A one-dimensional cluster A₂B₂C with contact forces

The real line holds two bosons A of mass 2, two bosons B of mass 2 and one particle C of mass 1. H = Σpᵢ²/2mᵢ + Σgᵢⱼδ(xᵢ − xⱼ) over ten pairs (ħ = 1), where g(AA) = 1, g(AB) = −1, g(AC) = −1, g(BB) = −3 and g(BC) = −1. Is A₂B₂C stable, and where is the bottom E of its spectrum?

Decimal bounds, including those on the margin of stability, are rounded outwards (lower ones down, upper ones up). Percentages come from the printed bounds.

A pair of reduced mass μ has the cusp exp(−κ|x|), with κ = −μg: κ(AA) = −1 × 1 = −1, κ(AB) = 1 × 1 = 1, κ(AC) = 1 × 2/3 = 2/3, κ(BB) = 3 × 1 = 3 and κ(BC) = 1 × 2/3 = 2/3. So AB is bound at −½ × 1 × 1 = −1/2, AC is bound at −½ × 2/3 × 1 = −1/3, B₂ is bound at −½ × 3 × 3 = −9/2 and BC is bound at −½ × 2/3 × 1 = −1/3.

Hall–Post: the internal kinetic energy is the sum of the pairs' relative ones with weights (mᵢ + mⱼ)/9, and each weight divides that pair's energy. Dropping the AA repulsion leaves E ≥ −4 × (1/2)/(4/9) − 2 × (1/3)/(1/3) − (9/2)/(4/9) − 2 × (1/3)/(1/3) = −149/8 = −18.6250.

Barta: E is at least the least Hψ/ψ of any positive ψ. The product ψ of the ten cusps cancels every δ, and decays in each gap at the rate a = Σκ of the pairs spanning it. With vᵢ = −∂ᵢ ln ψ/mᵢ, the 16 orderings up to reflection have
ordering | a | v | Hψ/ψ = −Σ½mv² | probability
AABBC | 5/3, 16/3, 7, 8/3 | −5/6, −11/6, −5/6, 13/6, 8/3 | −13 | 0.0650
AABCB | 5/3, 16/3, 7, 17/3 | −5/6, −11/6, −5/6, 4/3, 17/6 | −41/3 | 0.0306
AACBB | 5/3, 16/3, 16/3, 17/3 | −5/6, −11/6, 0, −1/6, 17/6 | −109/9 | 0.0401
ABABC | 5/3, 16/3, 7, 8/3 | −5/6, −11/6, −5/6, 13/6, 8/3 | −13 | 0.0650
ABACB | 5/3, 16/3, 7, 17/3 | −5/6, −11/6, −5/6, 4/3, 17/6 | −41/3 | 0.0306
ABBAC | 5/3, 16/3, 3, 8/3 | −5/6, −11/6, 7/6, 1/6, 8/3 | −9 | 0.1517
ABBCA | 5/3, 16/3, 3, 5/3 | −5/6, −11/6, 7/6, 4/3, 5/6 | −7 | 0.2427
ABCAB | 5/3, 16/3, 16/3, 17/3 | −5/6, −11/6, 0, −1/6, 17/6 | −109/9 | 0.0401
ABCBA | 5/3, 16/3, 16/3, 5/3 | −5/6, −11/6, 0, 11/6, 5/6 | −73/9 | 0.0682
ACABB | 5/3, 3, 16/3, 17/3 | −5/6, −4/3, −7/6, −1/6, 17/6 | −11 | 0.0714
ACBAB | 5/3, 3, 16/3, 17/3 | −5/6, −4/3, −7/6, −1/6, 17/6 | −11 | 0.0714
BAABC | 17/3, 16/3, 7, 8/3 | −17/6, 1/6, −5/6, 13/6, 8/3 | −17 | 0.0191
BAACB | 17/3, 16/3, 7, 17/3 | −17/6, 1/6, −5/6, 4/3, 17/6 | −53/3 | 0.0090
BABAC | 17/3, 16/3, 3, 8/3 | −17/6, 1/6, 7/6, 1/6, 8/3 | −13 | 0.0446
BACAB | 17/3, 16/3, 16/3, 17/3 | −17/6, 1/6, 0, −1/6, 17/6 | −145/9 | 0.0059
BBAAC | 17/3, 16/3, 3, 8/3 | −17/6, 1/6, 7/6, 1/6, 8/3 | −13 | 0.0446
The least value, in BAACB, proves E ≥ −53/3 ≥ −17.6667. The probabilities go as 1/Πa, halved for ABCBA and BACAB with no separate mirror image, and averaging with their unrounded values gives E ≤ −10.4244.

The v need not be a gradient. Squaring ∂ᵢ + mᵢvᵢ proves E ≥ −max Σ½mv² whenever the separation speeds of two neighbours, before and after their exchange, add up to at least −2g: −2 for AA, 2 for AB, 2 for AC, 6 for BB and 2 for BC. The optimum rounds to this, with v reversed and negated in mirror images.
ordering | v | Σ½mv²
AABBC | −0.65, −1.65, −0.97, 2.03, 2.44 | 11.1836
AABCB | −0.66, −1.66, −0.8, 1.03, 2.62 | 11.22605
AACBB | −0.69, −1.69, −0.39, −0.22, 2.78 | 11.18505
ABABC | −1.2, −1.66, −0.34, 1.92, 2.53 | 11.19805
ABACB | −1.2, −1.54, −0.4, 1.17, 2.56 | 11.20965
ABBAC | −1.47, −1.86, 1.14, 0.88, 2.66 | 11.2323
ABBCA | −1.66, −1.85, 1.15, 1.42, 1.64 | 11.1984
ABCAB | −1.39, −1.6, 0, 0.43, 2.55 | 11.1795
ABCBA | −1.61, −1.73, 0, 1.73, 1.61 | 11.17
ACABB | −1.27, −1.4, −0.7, −0.16, 2.84 | 11.1741
ACBAB | −1.43, −1.4, −1, 0.46, 2.65 | 11.259
BAABC | −2.25, 0.21, −0.79, 1.63, 2.36 | 11.1724
BAACB | −2.16, 0.18, −0.82, 1.03, 2.3 | 11.19085
BABAC | −2.59, −0.2, 0.97, 0.55, 2.52 | 11.1667
BACAB | −2.36, −0.15, 0, 0.15, 2.36 | 11.1842
BBAAC | −2.7, 0.3, 1.13, 0.13, 2.26 | 11.2276
In ABBAC, for instance, AB has −0.39 + 2.39 = 2 with BABAC, BB has 2 × 3 = 6, BA has −0.26 + 2.26 = 2 with ABABC and AC has 1.78 + 0.22 = 2 with ABBCA. Hence E ≥ −11.259.

For an upper bound, let the rate in a gap depend freely on the two groups that it separates: a = 2.5 for A–AB₂C, 5.4 for B–A₂BC, 2.6 for C–A₂B₂, 5.3 for A₂–B₂C, 5.9 for AB–ABC, 3.8 for AC–AB₂, 5.4 for B₂–A₂C and 6.7 for BC–A₂B.
ordering | probability | v | Σ½mv² | contacts Σga
AABBC | 0.0868 | −1.25, −1.4, −0.7, 2.05, 2.6 | 11.60 | 2.5 − 5.3 − 20.1 − 2.6 = −25.5
AABCB | 0.0418 | −1.25, −1.4, −0.7, 1.3, 2.7 | 12.15 | 2.5 − 5.3 − 6.7 − 5.4 = −14.9
AACBB | 0.0518 | −1.25, −1.4, −0.1, 0, 2.7 | 10.82 | 2.5 − 5.3 − 5.4 − 16.2 = −24.4
ABABC | 0.0780 | −1.25, −1.7, −0.4, 2.05, 2.6 | 12.20 | −2.5 − 5.9 − 6.7 − 2.6 = −17.7
ABACB | 0.0375 | −1.25, −1.7, −0.4, 1.3, 2.7 | 12.75 | −2.5 − 5.9 − 6.7 − 5.4 = −20.5
ABBAC | 0.1375 | −1.25, −1.7, 1.05, 0.6, 2.6 | 9.295 | −2.5 − 17.7 − 3.8 − 2.6 = −26.6
ABBCA | 0.1430 | −1.25, −1.7, 1.05, 1.3, 1.25 | 7.963 | −2.5 − 17.7 − 3.8 − 2.5 = −26.5
ABCAB | 0.0426 | −1.25, −1.7, 0, 0.25, 2.7 | 11.81 | −2.5 − 5.9 − 5.9 − 5.4 = −19.7
ABCBA | 0.0460 | −1.25, −1.7, 0, 1.7, 1.25 | 8.905 | −2.5 − 5.9 − 5.9 − 2.5 = −16.8
ACABB | 0.0723 | −1.25, −1.3, −0.8, 0, 2.7 | 10.34 | −2.5 − 3.8 − 5.4 − 16.2 = −27.9
ACBAB | 0.0662 | −1.25, −1.3, −1.05, 0.25, 2.7 | 10.86 | −2.5 − 3.8 − 5.9 − 5.4 = −17.6
BAABC | 0.0361 | −2.7, −0.25, −0.4, 2.05, 2.6 | 15.10 | −5.4 + 5.9 − 6.7 − 2.6 = −8.8
BAACB | 0.0174 | −2.7, −0.25, −0.4, 1.3, 2.7 | 15.65 | −5.4 + 5.9 − 6.7 − 5.4 = −11.6
BABAC | 0.0636 | −2.7, −0.25, 1.05, 0.6, 2.6 | 12.20 | −5.4 − 5.9 − 3.8 − 2.6 = −17.7
BACAB | 0.0099 | −2.7, −0.25, 0, 0.25, 2.7 | 14.71 | −5.4 − 5.9 − 5.9 − 5.4 = −22.6
BBAAC | 0.0695 | −2.7, 0, 0.8, 0.6, 2.6 | 11.67 | −16.2 − 5.4 + 3.8 − 2.6 = −20.4
The unrounded entries give E ≤ −10.9285, and sums of 3, 8 and 24 such functions, with identical particles told apart and then symmetrized, give −10.9978, −11.0245 and −11.0320 (2.9 s).

Against E ≤ −11.0320, relative gaps are 69% for Hall–Post, 60% for Barta and 1.5% for the unrounded v, whose bound is −11.2008 (90 ms). Dropping the AA repulsion lowers that to −12.247. Uncertified, the optimum's multipliers (and the trial state) give probability 0.122 (0.135) to ABBAC, 0.098 (0.123) to ABBCA and 0.104 (0.094) to AABBC, the trial state's three likeliest orderings, while ⟨δ⟩ is 0.76 (0.94) for AA, 1.80 (1.79) for AB, 1.35 (1.35) for AC, 3.36 (3.34) for BB and 1.60 (1.59) for BC.

The same bound on the fragments gives thresholds of at least −8.8859 for A + AB₂C, at least −7.7158 for C + A₂B₂, at least −6.7729 for AC + AB₂, at least −5.7933 for A₂ + B₂C, at least −5.1724 for B₂ + A₂C, at least −2.4793 for B + A₂BC, at least −2.0496 for AB + ABC and at least −1.2223 for BC + A₂B. So A₂B₂C is stable, by at least 2.1461, or about 19% of |E|.